Anisotropic chiral Rabi model: bounds on ⟨a†a⟩

A doublet (σz = ±1, σ₊ = σ₋† = |↑⟩⟨↓|) couples to untruncated oscillators a and b. In units of a's quantum,
H = a†a + b†b + σz + 0.4(aσ₊ + a†σ₋) + 0.6(b†σ₊ + bσ₋).
Enclose ⟨a†a⟩ in the lowest of the states that H connects to |0,0,↓⟩ (no quanta in a, none in b).

Bounds are rounded outwards (lower ones down, upper ones up), and pivots are rounded down. Widths come from the printed numbers.

aσ₊ annihilates |0,0,↓⟩, and b†σ₊ and a†σ₋ alternately generate |0,0,↓⟩, |0,1,↑⟩, |1,1,↓⟩, |1,2,↑⟩, |2,2,↓⟩, …. In this chain d(n) = ⟨n|H|n⟩ and β(n) = ⟨n−1|H|n⟩², counting sites from 0.
|j,j,↓⟩: d(2j) = j + j − 1 = 2j − 1, β(2j) = 0.16j.
|j,j+1,↑⟩: d(2j+1) = j + (j+1) + 1 = 2j + 2, β(2j+1) = 0.36(j+1).
Thus d = −1, 2, 1, 4, 3, 6, 5, 8, … and β = 0, 0.36, 0.16, 0.72, 0.32, 1.08, 0.48, 1.44, ….

The lowest state is a trial state for H + εa†a, whose lowest level therefore obeys E(ε) ≤ E(0) + ε⟨a†a⟩. So E(0) is needed from above, and E(±ε) from below. The state ψ = (100, −20, 4, −1) has Σψ² = 10417 and Σdψ² = −10000 + 800 + 16 + 4 = −9180, and the links subtract 2(2000√0.36 + 80√0.16 + 4√0.72) ≥ 2470.7, so ⟨H⟩ ≤ (−9180 − 2470.7)/10417 ≤ −1.1184. Its own value of a†a, (16 + 1)/10417 ≈ 0.00163, is no bound.

For ε = 0.05, d(2j) = 2.05j − 1 and d(2j+1) = 2.05j + 2. For any weight q > 0, a link can lower the energy by at most qψ(n)² + (β/q)ψ(n−1)², by a completed square. So H ≥ diag R, with R(n) = d(n) − q(n) − β(n+1)/q(n+1) and q(0) = 0. The weights q(2j) = 1.6j and q(2j+1) = 1.6(j+1) give
R(2j) = 2.05j − 1 − 1.6j − 0.225 = 0.45j − 1.225,
R(2j+1) = 2.05j + 2 − 1.6(j+1) − 0.1 = 0.45j + 0.3.
Beyond site 3, R(n) ≥ R(4) = −0.325 ≥ x = −1.1186, so there the pivots of H − x, eliminated inwards by p(n) = d(n) − x − β(n+1)/p(n+1), are at least q(n). From q(4) = 3.2, rounding down:
p(3): 5.1686 − 0.32/3.2 → 5.0686
p(2): 2.1686 − 0.72/5.0686 → 2.0265
p(1): 3.1186 − 0.16/2.0265 → 3.0396
p(0): 0.1186 − 0.36/3.0396 → 0.0001
All are positive, so E(0.05) ≥ −1.1186.

For ε = −0.05, d(2j) = 1.95j − 1 and d(2j+1) = 1.95j + 2. The same q gives R(2j) = 0.35j − 1.225 and R(2j+1) = 0.35j + 0.3. Beyond site 3, R(n) ≥ R(4) = −0.525 ≥ x = −1.1187, and from q(4) = 3.2:
p(3): 5.0687 − 0.32/3.2 → 4.9687
p(2): 2.0687 − 0.72/4.9687 → 1.9237
p(1): 3.1187 − 0.16/1.9237 → 3.0355
p(0): 0.1187 − 0.36/3.0355 → 0.0001
So E(−0.05) ≥ −1.1187.

Hence ⟨a†a⟩ ≥ (−1.1186 + 1.1184)/0.05 = −0.004 (which is trivial) and ⟨a†a⟩ ≤ (−1.1184 + 1.1187)/0.05 = 0.006. With more digits in the energies, and ⟨a†a⟩ ≈ 0.00158 as the scale:
last site kept | ε | lower | upper | width/⟨a†a⟩
1 | ±0.1 | −0.037 | 0.037 | 47
1 | ±0.01 | −0.37 | 0.37 | 468
1 | ±0.001 | −3.69 | 3.69 | 4671
3 | ±0.1 | 0.00145 | 0.00172 | 0.17
3 | ±0.01 | 0.00114 | 0.00203 | 0.56
3 | ±0.001 | −0.0028 | 0.0059 | 5.5
6 | ±0.1 | 0.00150 | 0.00168 | 0.11
6 | ±0.01 | 0.001573 | 0.001591 | 0.011
6 | ±0.001 | 0.0015814 | 0.0015834 | 0.0013

The curvature −E″(0) ≈ 0.0017 adds about 0.0017|ε| to the width at small ε, while errors in the energies are divided by |ε|. From the row with last site 6 and ε = ±0.001, 0.0015814 ≤ ⟨a†a⟩ ≤ 0.0015834.